A parabolic quantum dot with Rashba coupling in a magnetic field

An electron in the continuum plane has H = ½π² + ½r² + 0.25(σ_xπ_y − σ_yπ_x) + σ_z, with π = p + 0.75(−y, x) for a field B = 1.5, Pauli matrices σ and ħ = m = e = 1. Enclose E, the lowest level with J = L_z + σ_z/2 = −1/2.

Bounds, including intermediate ones, are rounded outwards (lower ones down, upper ones up). Relative gaps and percentages come from the printed numbers.

The Fock–Darwin frequencies are Ω = √(1 + 0.5625) = 1.25 and Ω ± B/2 = 2 and 0.5. With n₊ and n₋ circular quanta, L_z = n₊ − n₋ and the energy is 1.25 + 2n₊ + ½n₋ + σ_z. The coupling raises n₊ while turning ↑ to ↓, with the squared element (0.25·2)²(n₊ + 1)/1.25 = 0.2(n₊ + 1), and raises n₋ while turning ↓ to ↑, with 0.0125(n₋ + 1). The sector is a chain with energies aᵢ and bonds bᵢ from i to i + 1:
i | n₊, n₋, spin | aᵢ | bᵢ²
0 | 0, 0, ↓ | 0.25 | 0.0125
1 | 0, 1, ↑ | 2.75 | 0.2
2 | 1, 1, ↓ | 2.75 | 0.025
3 | 1, 2, ↑ | 5.25 | 0.4
4 | 2, 2, ↓ | 5.25 | 0.0375
5 | 2, 3, ↑ | 7.75 | 0.6

Read as a gauge field, the coupling costs 0.0625, and the diamagnetic inequality gives H ≥ 1 − 0.0625 − 1 = −0.0625. Completing a square on each mode instead leaves 1.25 + 1 − 0.1 for ↑ and 1.25 − 1 − 0.025 for ↓, so H ≥ 0.225.

Cutting the chain gives upper bounds. For lower bounds, Cauchy–Schwarz trades each bond b of the tail for shifts −w and −b²/w of its two sites. If the tail then stays above ε, there are at most as many levels below ε as negative pivots dᵢ = aᵢ − ε − bᵢ²/dᵢ₊₁.

Keep 3 sites, with w alternating between 0.0051 and 0.08 from b₂ on. Site 3 becomes 5.25 − 0.08 − 0.025/0.0051 ≥ 0.26803921, and site 4 becomes 5.25 − 0.0051 − 0.4/0.08 ≥ 0.24490000. Every two sites these rise by 0.049 and 0. At ε = 0.24484569:
  d₂ = 2.50515431 − 0.0051 ≈ 2.5000543
  d₁ = 2.50515431 − 0.2/2.5000543 ≈ 2.42515605
  d₀ = 0.00515431 − 0.0125/2.42515605 ≈ 0.0000000025
With no negative pivots, E ≥ 0.24484569. The plain cut at ε = 0.24484604 has
  d₂ = 2.50515396
  d₁ = 2.50515396 − 0.2/2.50515396 ≈ 2.425318547
  d₀ = 0.00515396 − 0.0125/2.425318547 ≈ −0.0000000022
With one negative pivot, E ≤ 0.24484604.

Keep 4 sites, with w alternating between 0.08 and 0.0051 from b₃ on. Site 4 becomes 5.25 − 0.0051 − 0.4/0.08 ≥ 0.2449000000, and site 5 becomes 7.75 − 0.08 − 0.0375/0.0051 ≥ 0.3170588235. Every two sites these rise by 0 and 0.049. At ε = 0.2448456941:
  d₃ = 5.0051543059 − 0.08 ≈ 4.925154
  d₂ = 2.5051543059 − 0.025/4.925154 ≈ 2.50007832
  d₁ = 2.5051543059 − 0.2/2.50007832 ≈ 2.425156812
  d₀ = 0.0051543059 − 0.0125/2.425156812 ≈ 0.000000000027
With no negative pivots, E ≥ 0.2448456941. The plain cut at ε = 0.2448456997 has
  d₃ = 5.0051543003
  d₂ = 2.5051543003 − 0.025/5.005154 ≈ 2.50015945
  d₁ = 2.5051543003 − 0.2/2.50015945 ≈ 2.4251594024
  d₀ = 0.0051543003 − 0.0125/2.4251594024 ≈ −0.000000000068
With one negative pivot, E ≤ 0.2448456997.

In exact arithmetic, with gaps relative to the oscillator energy 1.25:
sites | first w | lower | upper | relative gap | seconds
1 | 0.0052 | 0.2447 | 0.2501 | 0.0043 | 0.03
2 | 0.08 | 0.24484 | 0.24501 | 1.4e-4 | 0.04
3 | 0.0051 | 0.24484569 | 0.24484604 | 2.8e-7 | 0.04
4 | 0.08 | 0.2448456941 | 0.2448456997 | 4.5e-9 | 0.04

The eigenstate's weights on sites 0 to 3 are about 0.9978, 0.0021, 6.8e-5 and 7.0e-8 (uncertified). They give ⟨σ_z⟩ ≈ −0.996. Second-order perturbation theory from site 0 gives 0.25 − 0.0125/2.5 ≈ 0.245000, which is above the best upper bound by 0.012% of 1.25.

The lowest level at six values of J:
J | without the coupling | lower | upper
3/2 | 4.25 | 3.61541 | 3.61542
1/2 | 2.25 | 1.80055 | 1.80056
−1/2 | 0.25 | 0.24484 | 0.24485
−3/2 | 0.75 | 0.73971 | 0.73972
−5/2 | 1.25 | 1.23460 | 1.23461
−7/2 | 1.75 | 1.72951 | 1.72952
Of these, J = −1/2 is the lowest. Any other J has n₊ ≥ 2 or n₋ ≥ 4, so its quanta carry at least 2. Completing squares with a share 0.1 of that energy absorbs the coupling, and leaves at least 1.25 + 0.9·2 + min(1 − 0.1/0.1, −1 − 0.025/0.1) ≥ 1.800, so J = −1/2 is the ground state.